Weighted Anderson clusters for the spin-(½, ½, 5/2) Heisenberg isosceles triangular tube

Each cell n ∈ ℤ has spins aₙ, bₙ and cₙ of lengths ½, ½ and 5/2 (ħ = 1), and

H = Σₙ [aₙ·aₙ₊₁ + bₙ·bₙ₊₁ + cₙ·cₙ₊₁ + 2 (aₙ·bₙ + bₙ·cₙ) + 0.25 aₙ·cₙ].

Bound the ground-state energy per cell, e, by sharing each coupling among its copies in a finite cluster, equally and then optimally.

Gaps come from the printed, rounded bounds.

If the translates of K add up to H, then e is at least K's lowest level. All bounds are verified and rounded outwards. On the consecutive sites c₁, a₂, b₂, c₂, a₃, b₃ (written c₁…b₃), equal shares give

K = a₂·a₃ + b₂·b₃ + c₁·c₂ + a₂·b₂ + a₃·b₃ + 2 b₂·c₂ + (1/4) a₂·c₂.

The lowest sectors of K begin at −12.9374 for total spin 0 (6 multiplets), −12.731 for 1 (14), −11.246 for 2 (16) and −9.538 for 3 (16). So e ≥ −12.938.

The lowest multiplet has ⟨a₂·b₂⟩ = −0.19 and ⟨a₃·b₃⟩ = −0.37. To first order, moving part of a positive coupling to a copy with a higher mean raises the level. Optimizing and rounding gives

K = a₂·a₃ + b₂·b₃ + c₁·c₂ + 2 a₂·b₂ + 2 b₂·c₂ + 0.25 a₂·c₂.

The lowest sectors of K begin at −12.8501 for total spin 0, −12.536 for 1, −11.507 for 2 and −9.830 for 3. So e ≥ −12.851.

Matrix-product states of bond dimension χ give e ≤ −10.478 (χ = 2), −10.823 (χ = 4), −10.988 (χ = 8), −11.045 (χ = 16), −11.060 (χ = 32) and −11.065 (χ = 48). For 7 of the 13 clusters tried, picked by their results, the table has the lower bound with equal shares, that level's total spin, and the bound with optimized shares. A gap is the distance to −11.065 as a fraction of |e| ≈ 11.065.

cluster | spins | states | equal shares | total spin | gap | optimized | gap | time
a₁…c₂ | 6 | 576 | −12.851 | 0 | 16% | −12.851 | 16% | 0.02 s
c₁…c₃ | 7 | 3456 | −11.686 | 5/2 | 5.6% | −11.668 | 5.4% | 0.1 s
a₁…b₃ | 8 | 2304 | −12.831 | 0 | 16% | −12.479 | 13% | 0.1 s
b₁…c₃ | 8 | 6912 | −11.725 | 2 | 6.0% | −11.648 | 5.3% | 0.3 s
c₁…a₄ | 8 | 6912 | −11.544 | 2 | 4.3% | −11.489 | 3.8% | 0.2 s
a₁…c₃ | 9 | 13824 | −11.504 | 5/2 | 4.0% | −11.428 | 3.3% | 0.5 s
a₁…a₄ | 10 | 27648 | −11.514 | 2 | 4.1% | −11.428 | 3.3% | 2 s

So −11.428 ≤ e ≤ −11.065. The lower bound comes from the row a₁…c₃, by a separate certificate that is not printed. On a₁…b₃ optimizing gains 0.352. With the rest kept equal, reweighting aₙ·aₙ₊₁ and bₙ·bₙ₊₁ alone recovers 30% of the unrounded gain; aₙ·bₙ and bₙ·cₙ alone, 92%; aₙ·cₙ alone, 0.3% (separate gains need not add up).

On a₁…c₃, the rounded shares below, listed from left to right, prove e ≥ −11.433. This cluster's −11.428 in the table above uses the shares before rounding. At the optimum, some state of the lowest level gives all copies of a term one mean. The means are uncertified.

term | copies' means at equal shares | new shares | common mean at the optimum | trial state
aₙ·aₙ₊₁ | −0.47, −0.47 | 0.5, 0.5 | −0.435 | −0.399
bₙ·bₙ₊₁ | −0.28, −0.28 | 0.5, 0.5 | −0.264 | −0.242
cₙ·cₙ₊₁ | −7.32, −7.32 | 0.5, 0.5 | −7.269 | −6.945
aₙ·bₙ | −0.27, −0.24, −0.27 | 0.38, 1.25, 0.37 | −0.256 | −0.289
bₙ·cₙ | −1.61, −1.47, −1.61 | 0.34, 1.33, 0.33 | −1.571 | −1.563
aₙ·cₙ | 0.92, 0.65, 0.92 | 0.12, 0.01, 0.12 | 0.778 | 0.901

With coupling J on aₙ·cₙ, the cluster c₁…b₃ has these rounded best shares. The upper bounds use χ ≤ 16.

J | equal-share bound | shares of aₙ·bₙ | e ≥ | e ≤
0.125 | −13.027 | 25/12, −1/12 | −12.909 | −11.167
0.375 | −12.879 | 2, 0 | −12.823 | −10.941
0.5 | −12.876 | 1.75, 0.25 | −12.830 | −10.971
0.75 | −13.150 | 1.5, 0.5 | −12.963 | −11.246